Three-spin clusters in a Heisenberg magnet on a strip of five triangles

Site i has spin sᵢ and spin vector Sᵢ (ħ = 1). Enclose the lowest eigenvalue E₀ of
  (a) H = 3S₁·S₂ + 3S₁·S₃ + 6S₂·S₃ + 4S₂·S₄ + 3S₃·S₄ + 3S₃·S₅ + 3S₄·S₅ + 4S₄·S₆ + 6S₅·S₆ + 3S₅·S₇ + 3S₆·S₇, with all spins 1/2
  (b) H = 2S₁·S₂ + 2S₁·S₃ + 2S₂·S₃ + S₂·S₄ + 2S₃·S₄ + 2S₃·S₅ + 2S₄·S₅ + S₄·S₆ + 2S₅·S₆ + 2S₅·S₇ + 2S₆·S₇, with all spins 1/2

Bounds are rounded outwards (lower ones down, upper ones up). Percentages come from the rounded numbers as printed.

(a) Giving each term its own lowest eigenvalue, E₀ ≥ −123/4. On the doublets of three spins ½, the swaps 2Sᵢ·Sⱼ + ½ act as reflections in mirrors 60° apart. So a cluster with couplings u, v, w has the levels −(u + v + w)/4 ± R/2, with R² = u² + v² + w² − uv − uw − vw, and a quartet at (u + v + w)/4. Split H into these parts:
  3S₁·S₂ + 3S₁·S₃ + 3S₂·S₃ has R² = 9 + 9 + 9 − 9 − 9 − 9 = 0, minimum −9/4
  (12/5)S₂·S₃ + (12/5)S₂·S₄ + (12/5)S₃·S₄ has R² = 144/25 + 144/25 + 144/25 − 144/25 − 144/25 − 144/25 = 0, minimum −9/5
  (3/5)S₂·S₃ + (6/5)S₃·S₅ has R² = 9/25 + 36/25 − 18/25 = 27/25, minimum −9/20 − 3√3/10
  (8/5)S₂·S₄ + (8/5)S₄·S₆ has R² = 64/25 + 64/25 − 64/25 = 64/25, minimum −8/5
  (3/5)S₃·S₄ + (3/5)S₃·S₅ + (3/5)S₄·S₅ has R² = 9/25 + 9/25 + 9/25 − 9/25 − 9/25 − 9/25 = 0, minimum −9/20
  (6/5)S₃·S₅ + (3/5)S₅·S₆ has R² = 36/25 + 9/25 − 18/25 = 27/25, minimum −9/20 − 3√3/10
  (12/5)S₄·S₅ + (12/5)S₄·S₆ + (12/5)S₅·S₆ has R² = 0, minimum −9/5
  3S₅·S₆ + 3S₅·S₇ + 3S₆·S₇ has R² = 0, minimum −9/4
The shared terms add up: 3 + 12/5 + 3/5 = 6 for S₂·S₃; 12/5 + 8/5 = 4 for S₂·S₄; 12/5 + 3/5 = 3 for S₃·S₄; 6/5 + 3/5 + 6/5 = 3 for S₃·S₅; 8/5 + 12/5 = 4 for S₄·S₆; 3/5 + 12/5 = 3 for S₄·S₅; 3/5 + 12/5 + 3 = 6 for S₅·S₆. So E₀ ≥ −221/20 − 3√3/5 ≥ −12.0893.

For an upper bound, take 5a − b + 4c + 2d, where a = (1,3)(2,4)(5,6), b = (1,6)(2,4)(3,5), c = (2,3)(4,6)(5,7), d = (1,2)(3,5)(4,6) are products of singlets (↑↓ − ↓↑)/√2, with the free spin up. Between two of them, Sᵢ·Sⱼ is −3/4 or 3/4 times the overlap if their bonds link i to j in an odd or even number of steps, and otherwise 0. So
  ⟨a|H|a⟩ = (3/4)(−3 − 4 − 6) = −39/4
  ⟨a|b⟩ = −1/2, ⟨a|H|b⟩ = (−3/8)(−3 − 4 − 3 − 6) = 6
  ⟨a|c⟩ = −1/8, ⟨a|H|c⟩ = (−3/32)(3 − 3 − 6 − 4 + 3 + 3 + 3 − 4 − 6 − 3 + 3) = 33/32
  ⟨a|d⟩ = 1/4, ⟨a|H|d⟩ = (3/16)(−3 − 3 + 6 − 4 − 3 − 3 + 3 − 4 − 6) = −51/16
  ⟨b|H|b⟩ = (3/4)(−4 − 3) = −21/4
  ⟨b|c⟩ = −1/8, ⟨b|H|c⟩ = (−3/32)(−3 + 3 − 6 − 4 + 3 − 3 − 3 − 4 + 6 − 3 − 3) = 51/32
  ⟨b|d⟩ = −1/2, ⟨b|H|d⟩ = (−3/8)(−3 − 4 − 3 − 4) = 21/4
  ⟨c|H|c⟩ = (3/4)(−6 − 4 − 3) = −39/4
  ⟨c|d⟩ = 1/4, ⟨c|H|d⟩ = (3/16)(−3 + 3 − 6 − 3 − 4 − 3) = −3
  ⟨d|H|d⟩ = (3/4)(−3 − 3 − 4) = −15/2
and ⟨H⟩ = [25·(−39/4) − 10·6 + 40·(33/32) + 20·(−51/16) − 21/4 − 8·(51/32) − 4·(21/4) + 16·(−39/4) + 16·(−3) + 4·(−15/2)]/[25 − 10·(−1/2) + 40·(−1/8) + 20·(1/4) + 1 − 8·(−1/8) − 4·(−1/2) + 16 + 16·(1/4) + 4] = −2397/232 ≤ −10.3318.

Hence −12.0893 ≤ E₀ ≤ −10.3318, a gap of 17% of the trial energy's depth below the spectrum's mean (at 0). Numerically (uncertified) E₀ ≈ −10.5297, so the lower bound has 89% of the slack.

(b) Term by term, E₀ ≥ −15. Split H into these parts:
  2S₁·S₂ + 2S₁·S₃ + 2S₂·S₃ has R² = 4 + 4 + 4 − 4 − 4 − 4 = 0, minimum −3/2
  S₂·S₄ + S₄·S₆ has R² = 1 + 1 − 1 = 1, minimum −1
  2S₃·S₄ + 2S₃·S₅ + 2S₄·S₅ has R² = 0, minimum −3/2
  2S₅·S₆ + 2S₅·S₇ + 2S₆·S₇ has R² = 0, minimum −3/2
So E₀ ≥ −11/2 = −5.5.

For an upper bound, take 3a − 3b + c, where a = (1,2)(3,4)(5,6), b = (1,2)(4,5)(6,7), c = (1,2)(3,5)(4,6). So
  ⟨a|H|a⟩ = (3/4)(−2 − 2 − 2) = −9/2
  ⟨a|b⟩ = 1/4, ⟨a|H|b⟩ = (3/16)(−2 − 2 + 2 − 2 + 1 − 2 + 2 − 2) = −15/16
  ⟨a|c⟩ = 1/2, ⟨a|H|c⟩ = (3/8)(−2 − 2 − 2 + 2 − 1 − 2) = −21/8
  ⟨b|H|b⟩ = (3/4)(−2 − 2 − 2) = −9/2
  ⟨b|c⟩ = −1/4, ⟨b|H|c⟩ = (−3/16)(−2 + 2 − 2 − 2 − 1 + 2 − 2 − 2) = 21/16
  ⟨c|H|c⟩ = (3/4)(−2 − 2 − 1) = −15/4
and ⟨H⟩ = [9·(−9/2) − 18·(−15/16) + 6·(−21/8) + 9·(−9/2) − 6·(21/16) − 15/4]/[9 − 18·(1/4) + 6·(1/2) + 9 − 6·(−1/4) + 1] = −183/38 ≤ −4.8157.

Hence −5.5 ≤ E₀ ≤ −4.8157, a gap of 14% of the trial energy's depth below the spectrum's mean (at 0). Numerically E₀ ≈ −4.9961, so the lower bound has 74% of the slack.